Bounds on the charge gap of 4-aminobenzaldehyde in the Hubbard model

The molecule is C₇H₇NO, with the SMILES Nc1ccc(C=O)cc1. Its nine heavy atoms, numbered in that order, have one π orbital each, and the nine bonds are 1–2–…–7, 8–9, 2–9 and 5–8. The Hamiltonian is H = −t Σ hᵢⱼ + Σ εᵢnᵢ + U Σ nᵢ↑nᵢ↓, where hᵢⱼ = Σσ (c†ᵢσ cⱼσ + h.c.) hops along a bond. Here t = 1 and U = 8, so energies are in units of t. The site energy εᵢ is −5.5 on nitrogen 1, −1 on oxygen 7, and 0 elsewhere.

E(N) is the lowest energy of this finite lattice model with N π electrons and any spin. We bound Δ = E(11) + E(9) − 2E(10), the model's ionization energy less its electron affinity.

Bounds are rounded outwards (lower ones down, upper ones up). Differences and percentages come from the printed numbers.

The Hückel levels are −5.6878, −2.1657, −1.6321, −1, −0.9451, 0.4091, 1, 1.3845 and 2.1371, so 10 free electrons close a shell below a gap of 1.3542. Atom by atom, the frontier orbitals are (0.11, −0.50, −0.29, 0.22, 0.50, 0.03, −0.47, 0.22, −0.29) at −0.9451 and (0.06, −0.37, 0.04, 0.35, −0.19, −0.62, 0.44, 0.35, 0.04) at 0.4091.

energy | N = 9 | N = 10 | N = 11 | second difference
free electrons | −21.9163 | −22.8614 | −22.4523 | 1.3542
least interaction energy | 0 | 8 | 16 | 0
best determinant found (upper bounds) | −8.895 | −6.146 | 0.466 | 3.863
Lanczos vector (upper bounds) | −9.738 | −6.882 | −0.481 | 3.545

The Lanczos vectors have spins 1/2, 0 and 1/2. To prove Δ > 0, lower bounds on E(9) and E(11) must add up to more than 2×(−6.882) = −13.764. For each N we minimize ⟨H⟩ over moments for which ⟨A†B⟩ is a positive semidefinite matrix and ⟨A†(Σnᵢ − N)⟩ = 0, averaging over the symmetry (3↔9, 4↔8), and verify the dual solution in interval arithmetic. For N = 9 and 11 every multiplet has a member with total Sᶻ = ½, so that is fixed too. Rung 0 draws A and B from 1, cᵢσ, nᵢ, nᵢ↑nᵢ↓, cᵢ↑cᵢ↓ and the spins Sᵢ, and each later rung adds a family, all together with adjoints, spin-rotated images and i ↔ j.

rung | added | most moments | seconds | E(9) ≥ | E(10) ≥ | E(11) ≥ | Δ ≥ | Δ ≤
0 | – | 327 | 0.5 | −17.690 | −14.596 | −6.453 | −10.379 | 18.973
1 | nᵢ↓cᵢ↑ on the 9 atoms | 467 | 0.7 | −10.591 | −7.686 | −1.784 | 1.389 | 5.153
2 | Sᶻᵢcⱼ↑ + S⁻ᵢcⱼ↓ on the 9 bonds | 924 | 2.6 | −10.140 | −7.240 | −1.073 | 2.551 | 4.261
3 | Sᶻᵢcₖ↑ + S⁻ᵢcₖ↓ on the 11 pairs i, k two bonds apart | 1819 | 11 | −9.967 | −7.051 | −0.948 | 2.849 | 3.883
4 | Sᵢ×Sⱼ on the 9 bonds | 1885 | 13 | −9.964 | −7.047 | −0.947 | 2.853 | 3.875
5 | Sᶻᵢ(nⱼ↓ − ½)cⱼ↑ + S⁻ᵢ(nⱼ↑ − ½)cⱼ↓ on the 9 bonds | 2796 | 35 | −9.845 | −6.948 | −0.769 | 3.150 | 3.677
6 | nᵢcⱼ↑ on the 9 bonds | 3974 | 84 | −9.831 | −6.946 | −0.711 | 3.222 | 3.673

Rung 1 is the first to prove Δ > 0. By the last, 10 electrons are favoured over both 9 and 11 for every chemical potential between −6.882 + 9.831 = 2.949 and −0.711 + 6.882 = 6.171. From rung 1 on, the interaction provably widens the free gap of 1.3542. Rung 5 shows that the determinants' 3.863 is too high. The last brackets on the three energies are 0.093, 0.064 and 0.230 wide, which makes that on Δ 0.451 wide, or 13% of the trial states' |Δ|.

Rung 5 gives these bounds when it is told less about the sector.

rung 5 with | E(9) ≥ | E(10) ≥ | E(11) ≥ | Δ ≥ | Δ ≤
no condition on Sᶻ | −9.866 | −6.948 | −0.826 | 3.072 | 3.677
only ⟨Σnᵢ⟩ = N | −9.866 | −6.948 | −0.827 | 3.071 | 3.677

These are some of the last rung's uncertified moments, with the symmetry-averaged trial states' in brackets.

moment | N = 9 | N = 10 | N = 11
⟨n₁⟩ | 1.224 (1.206) | 1.961 (1.965) | 1.970 (1.969)
⟨n₂⟩ | 0.866 (0.859) | 1.022 (1.022) | 1.103 (1.075)
⟨n₃⟩ | 0.974 (0.978) | 1.006 (1.005) | 1.089 (1.062)
⟨n₄⟩ | 0.988 (0.992) | 1.001 (1.001) | 1.107 (1.096)
⟨n₅⟩ | 0.987 (0.994) | 1.000 (1.000) | 1.178 (1.201)
⟨n₆⟩ | 0.985 (0.988) | 0.989 (0.988) | 1.136 (1.168)
⟨n₇⟩ | 1.011 (1.012) | 1.013 (1.013) | 1.220 (1.271)
Σ⟨nᵢ↑nᵢ↓⟩ | 0.522 (0.494) | 1.318 (1.308) | 2.237 (2.241)